Is there a gap in the truncated ν = 1/3 Haldane pseudopotential on a thin cylinder?

Spinless fermions fill an infinite row of Landau orbitals, at any filling, with H = Σ(nᵢnᵢ₊₂ + κqᵢ†qᵢ), qᵢ = cᵢ₊₁cᵢ₊₂ − λcᵢcᵢ₊₃, κ = 1/2 and λ = 2/3. Each nᵢnᵢ₊₂ is shared equally by the two four-site terms that contain it. In occupation numbers H = Σhᵢ, where hᵢ acts on 4 consecutive sites as (13/18)P₁ + (1/2)P₂ + P₃ + (13/18)P₄ + (31/18)P₅, with orthogonal projectors on
P₁: 3|0110⟩ − 2|1001⟩
P₂: the span of |0101⟩, |1010⟩
P₃: the span of |0111⟩, |1110⟩
P₄: the span of |1011⟩, |1101⟩
P₅: |1111⟩
Bound Δ, the infimum of the positive spectrum over all finite defects and domain walls between zero-energy states.

All bounds are rounded outwards (lower ones down, upper ones up), and the certificate's g − Σa is rounded down. The percentage width comes from the printed bounds, as does the percentage after “at least”, which is rounded down.

The moves conserve the count N(1). Up to period 3, the repeating pattern on which no term acts is 0.

Upper bounds. H maps a finite defect in such patterns only to other shapes and positions of it, and any positive level among these is at least Δ. A search of hundreds of defects for low levels gave these examples:
- …000 1011 000…, …000 11001 000… and …000 100101 000… form a closed class, which stays in place. On it 18H = [[31,−6,0], [−6,13,−6], [0,−6,22]]. Here the lowest level is at most 0.4825, a root of 2916x³ − 10692x² + 11691x − 3479.
- …000 11000011 000…, …000 100100011 000…, …000 110001001 000…, …000 1001001001 000… and …000 1000110001 000… form a closed class, which stays in place. On it 18H = [[18,−6,−6,0,0], [−6,13,0,−6,0], [−6,0,13,−6,0], [0,−6,−6,12,−6], [0,0,0,−6,9]]. Here there is 1 zero mode, and the next level is at most 0.4451, a root of 324x³ − 936x² + 813x − 205.
- …000 1100011 000…, …000 10010011 000…, …000 11001001 000…, …000 10001101 000…, …000 10110001 000… and …000 100101001 000… form a closed class, which stays in place. On it 18H = [[18,−6,−6,0,0,0], [−6,17,0,−6,0,−6], [−6,0,17,0,−6,−6], [0,−6,0,31,0,0], [0,0,−6,0,31,0], [0,−6,−6,0,0,26]]. Here the lowest level is at most 0.3321, a root of 2916x⁴ − 14904x³ + 26343x² − 18218x + 3655.

On 5 sites, h₁+h₂ splits the strings on which it acts into connected classes:
00101 (and 1 more with this spectrum): 1/2
00110 01001 (and 1 more with this spectrum): [[9,−6], [−6,4]]/18, eigenvalues 0, 13/18
00111 (and 3 more with this spectrum): 1
01011 (and 1 more with this spectrum): 11/9
01101 10011 (and 1 more with this spectrum): [[11,−3], [−3,2]]/9, characteristic polynomial 81x² − 117x + 13, eigenvalues (13 − 3√13)/18, (13 + 3√13)/18
01110: 2
01111 (and 1 more with this spectrum): 49/18
10111 (and 1 more with this spectrum): 31/18
11011: 13/9
11111: 31/9

On 7 sites, h₁+h₂+h₃+h₄ has these lowest classes:
0000101 (and 3 more with this spectrum): 1/2
0001101 0010011 (and 1 more with this spectrum): [[11,−3], [−3,2]]/9, characteristic polynomial 81x² − 117x + 13, eigenvalues (13 − 3√13)/18, (13 + 3√13)/18
0010110 0011001 0100101 (and 1 more with this spectrum): [[31,−6,0], [−6,13,−6], [0,−6,13]]/18, characteristic polynomial 5832x³ − 18468x² + 16254x − 3655, eigenvalues 0.346, 0.988, 1.83
0011010 0100110 0101001 (and 1 more with this spectrum): [[31,−6,0], [−6,13,−6], [0,−6,22]]/18, characteristic polynomial 2916x³ − 10692x² + 11691x − 3479, eigenvalues 0.482, 1.34, 1.84
0101101 0110011 1001011 (and 1 more with this spectrum): [[44,−6,0], [−6,13,−6], [0,−6,26]]/18, characteristic polynomial 1458x³ − 6723x² + 8919x − 3088, eigenvalues 0.541, 1.56, 2.51
0110001 1000110 1001001: [[9,0,−6], [0,9,−6], [−6,−6,8]]/18, eigenvalues 0, 1/2, 17/18
0110101 1001101 1010011 (and 1 more with this spectrum): [[40,−6,0], [−6,26,−6], [0,−6,13]]/18, characteristic polynomial 1458x³ − 6399x² + 8217x − 2903, eigenvalues 0.582, 1.45, 2.35

A short certificate, checked exactly, is M = 0.14{h₁,h₂} + 0.36{h₂,h₃} + 0.36{h₃,h₄} + 0.14{h₄,h₅} + 0.6{h₁,h₃} − 0.25{h₂,h₄} + 0.65{h₃,h₅} + 0.5{h₁,h₄} + 0.5{h₂,h₅} + {h₁,h₅} + ΣᵢΣ_P aᵢ(P) g(P) Pᵢ ≥ 0, where h = Σg(P) P:
projector | g | a₁, a₂, a₃, a₄, a₅ | g − Σa
P₁ | 13/18 | 0.15, 0.15, 0.01, 0.15, 0.14 | 0.122
P₂ | 1/2 | 0.1, −0.1, 0.35, −0.1, 0.13 | 0.12
P₃ | 1 | 0.8, −0.4, 0.2, −0.4, 0.68 | 0.12
P₄ | 13/18 | 0.13, 0.3, −0.25, 0.3, 0.12 | 0.122
P₅ | 31/18 | 1.7, −1, 0.3, −1, 1.6 | 0.122
The anticommutators have total weight 1 at each distance up to 4, as in H², and farther terms commute and have products ≥ 0. So the translates of M add up to at most H² − 0.12H, and Δ ≥ 0.12.

Lower bounds. Let εₘ be the least nonzero level of m consecutive terms with open ends. Terms more than 3 apart commute, so their products are ≥ 0, and ‖h‖ ≤ 31/18. Squaring the block and adding its translates, as Knabe did, then gives Δ ≥ (mεₘ − 3² × 31/18)/(m − 3), which no length below makes positive. More flexibly, a semidefinite program makes Σᵢⱼhᵢhⱼ/(m − |i − j|) − γΣhᵢ/m + Y⊗1 − 1⊗Y ≥ 0 on the block, where Y acts on the excited states of m − 1 terms, within each class of strings that they connect. Over all translates Y cancels and only distant products are missing, so H² ≥ γH and Δ ≥ γ.
m | largest matrix | εₘ ≥ | in the class of | unknowns in Y | γ | seconds
4 | 3 | 0.1212 | 0001101 | 58 | 0.143 | 0.3
5 | 6 | 0.0815 | 01100011 | 138 | 0.224 | 0.7
6 | 6 | 0.0815 | 001100011 | 327 | 0.273 | 2
7 | 10 | 0.0815 | 0001100011 | 760 | 0.300 | 4
8 | 10 | 0.0815 | 00001100011 | 1756 | 0.3259 | 9
9 | 20 | 0.0815 | 000001100011 | 4051 | 0.3259 | 26

What mattered at m = 8. Each version of that inequality is limited by a worst block state (uncertified), whose products at distance 0, 1, … add up to about the best γ, in units of its energy. With Y = 0 it has 20, 25, ≈0, 5, 5, ≈0, 25, 20% of its energy on successive terms (averaged over degenerate states), whereas Y forces equal shares.
version | % of its energy in the leading parts of h | products by distance | γ
Y = 0 | P₁: 61, P₄: 39 | 0.722, −0.610, ≈0, −0.164, ≈0, ≈0, ≈0, ≈0 | none
no products beyond distance 3 | P₁: 55, P₂: 36, P₄: 9 | 0.643, 0.084, −0.156, −0.341 | 0.229
full | P₁: 63, P₂: 31, P₄: 6 | 0.654, 0.084, −0.126, −0.287, ≈0, 0.001, 0.001, ≈0 | 0.3259

So 0.3259 ≤ Δ ≤ 0.3321, a width of 1.9% of the upper bound. The level ε₉ ≤ 0.0816, with 22, 25, ≈0, ≈0, 6, ≈0, ≈0, 25, 22% of its energy on successive terms (averaged over its degenerate states), lies at least 74% below Δ: the ends put it inside the bulk gap.